A lower bound from overlapping impurity models for an acyclic C₁₄H₁₆ non-Kekulé diradical in the Hubbard model

The molecule is C₁₄H₁₆, with the SMILES [CH2]C(=C)C=CC=C(C=C)C([CH2])=CC=C. Its 14 carbons, numbered in that order, have one π orbital each, and the 13 bonds are 1–2–3, 4–5–6–7–8–9, 10–11, 12–13–14, 2–4, 7–10 and 10–12. The Hamiltonian is H = −t Σ hᵢⱼ + U Σ nᵢ↑nᵢ↓, where hᵢⱼ = Σσ (c†ᵢσ cⱼσ + h.c.) hops along a bond. Here t = 1 and U = 3, so energies are in units of t.

We bound E₀, the lowest energy of this finite lattice model with 14 π electrons, by writing H as small impurity models plus free electrons.

Bounds are rounded outwards (lower ones down, upper ones up, after a tiny safety margin that can shift even round values). Gaps and their percentages come from the printed numbers.

The Hückel levels are ±2.175, ±1.879, ±1.532, ±1.126, ±1, ±0.347 and 0 (twice), so 14 free electrons leave an open shell, with two in the two orbitals at 0. The best determinant found, which breaks spin symmetry with |n↑ − n↓| up to 0.82, gives −7.609 and a matrix-product state of bond dimension 320 gives E₀ ≤ −8.798. The difference, 1.189, serves as the correlation energy.

Let P be the spin-summed density matrix of free electrons at a temperature τ. For τ = 0.7, the best of seven tried for single atoms, the chemical potential is 0.00 and the occupations, each rounded from its full value, are 1.91, 1.87, 1.80, 1.67, 1.61, 1.24, 1.00 (×2), 0.76, 0.39, 0.33, 0.20, 0.13 and 0.09. In P, atom i is tied to just one other orbital, its bath fᵢ ∝ Σ Pᵢⱼcⱼ over j ≠ i. Since 3n↑n↓ = 1.5(n − 1)² + 1.5(n − 1), we take from H, for each atom, the two-orbital piece 1.5(nᵢ − 1)² − vΣσ(c†ᵢσfᵢσ + h.c.), with fᵢ normalized. What remains has no interaction, and the lowest energies of all the parts add up to a lower bound, although the fᵢ overlap. A piece's lowest energy is 0.75 − √(0.5625 + 4v²). Below, fᵢ is row i of 100P, rounded and without its smallest entries, for the first of the equivalent atoms; v is tuned; and the slack is the piece's mean in the symmetry-averaged trial state less its bound.

atoms | fᵢ ∝ | v | energy ≥ | slack
1, 3 | 49c₂ − 6c₅ | 0.33 | −0.2491 | 0.112
2 | 49c₁ + 49c₃ + 44c₄ − 5c₆ | 0.88 | −1.1632 | 0.115
4 | 50c₅ + 44c₂ − 5c₇ | 0.49 | −0.4841 | 0.124
5 | 50c₄ + 50c₆ − 6c₁ − 6c₃ − 5c₈ − 4c₁₀ | 0.61 | −0.6821 | 0.099
6 | 50c₅ + 46c₇ − 6c₉ − 5c₂ − 5c₁₁ − 4c₁₂ | 0.5 | −0.5001 | 0.119
7 | 46c₆ + 45c₈ + 41c₁₀ − 5c₄ − 4c₁₃ | 0.61 | −0.6821 | 0.152
8 | 56c₉ + 45c₇ − 5c₅ − 5c₁₁ − 4c₁₂ | 0.63 | −0.7164 | 0.075
9 | 56c₈ − 6c₆ − 5c₁₀ | 0.42 | −0.3761 | 0.049
10 | 51c₁₁ + 45c₁₂ + 41c₇ − 6c₁₄ − 5c₉ − 4c₅ | 0.74 | −0.9092 | 0.110
11 | 51c₁₀ − 6c₁₃ − 5c₆ − 5c₈ | 0.35 | −0.2760 | 0.102
12 | 49c₁₃ + 45c₁₀ − 4c₆ − 4c₈ | 0.48 | −0.4683 | 0.159
13 | 55c₁₄ + 49c₁₂ − 6c₁₁ − 4c₇ | 0.71 | −0.8559 | 0.079
14 | 55c₁₃ − 6c₁₀ | 0.39 | −0.3321 | 0.086

The 14 pieces add up to at least −7.9438. H's one-body matrix less theirs has eigenvalues e = ±0.6795, ±0.3903, ±0.2099, ±0.0423, ±0.0017, ±0.0006 and 0 (twice), and the remainder is Σ e(n − 1) over those orbitals. With 14 electrons Σ e(n − 1) is at least −2.649, so E₀ ≥ −2.649 − 7.9438 = −10.5928. The 14 pieces' slacks add up to 1.493, which is 83% of the 1.7948 between this and the upper bound.

With P unrounded, τ sets how far the baths reach. A piece can also be a bond with its baths (orthogonalized to it and each other), any one-body terms and tuned shares of U. Each bound is found and verified in about 0.2 s for atoms and 0.9 s for bonds, and gaps are shares of the correlation energy.

τ | neighbours' share of Σ Pᵢⱼ², i ≠ j | E₀ ≥ from 14 atoms | gap | E₀ ≥ from 13 bonds | gap
0.1 | 89% | −11.624 | 238% | −9.670 | 73%
0.2 | 92% | −11.230 | 205% | −9.622 | 69%
0.3 | 95% | −10.909 | 178% | −9.581 | 66%
0.5 | 97% | −10.630 | 154% | −9.429 | 53%
0.7 | 99% | −10.604 | 152% | −9.321 | 44%
1 | 99.5% | −10.677 | 158% | −9.300 | 42%
2 | >99.9% | −10.831 | 171% | −9.424 | 53%

At τ = 1, the 15 connected triples with their baths (up to six orbitals, 29 s) give E₀ ≥ −9.068, a gap of 23%. Without baths, the bounds and gaps are −16.121 (616%) for atoms, −13.379 (385%) for bonds, −10.841 (172%) for triples and −9.519 (61%) for connected sets of four. At best, −9.068 ≤ E₀ ≤ −8.798. At other U, the best of those temperatures give:

U | best determinant | E₀ ≤ | τ | E₀ ≥ from atoms | gap | τ | E₀ ≥ from bonds | gap
2 | −9.894 | −10.696 | 0.5 | −12.106 | 176% | 0.7 | −11.083 | 48%
4 | −6.038 | −7.348 | 1 | −9.330 | 151% | 1 | −7.884 | 41%
8 | −3.191 | −4.215 | 2 | −5.922 | 167% | 2 | −4.650 | 42%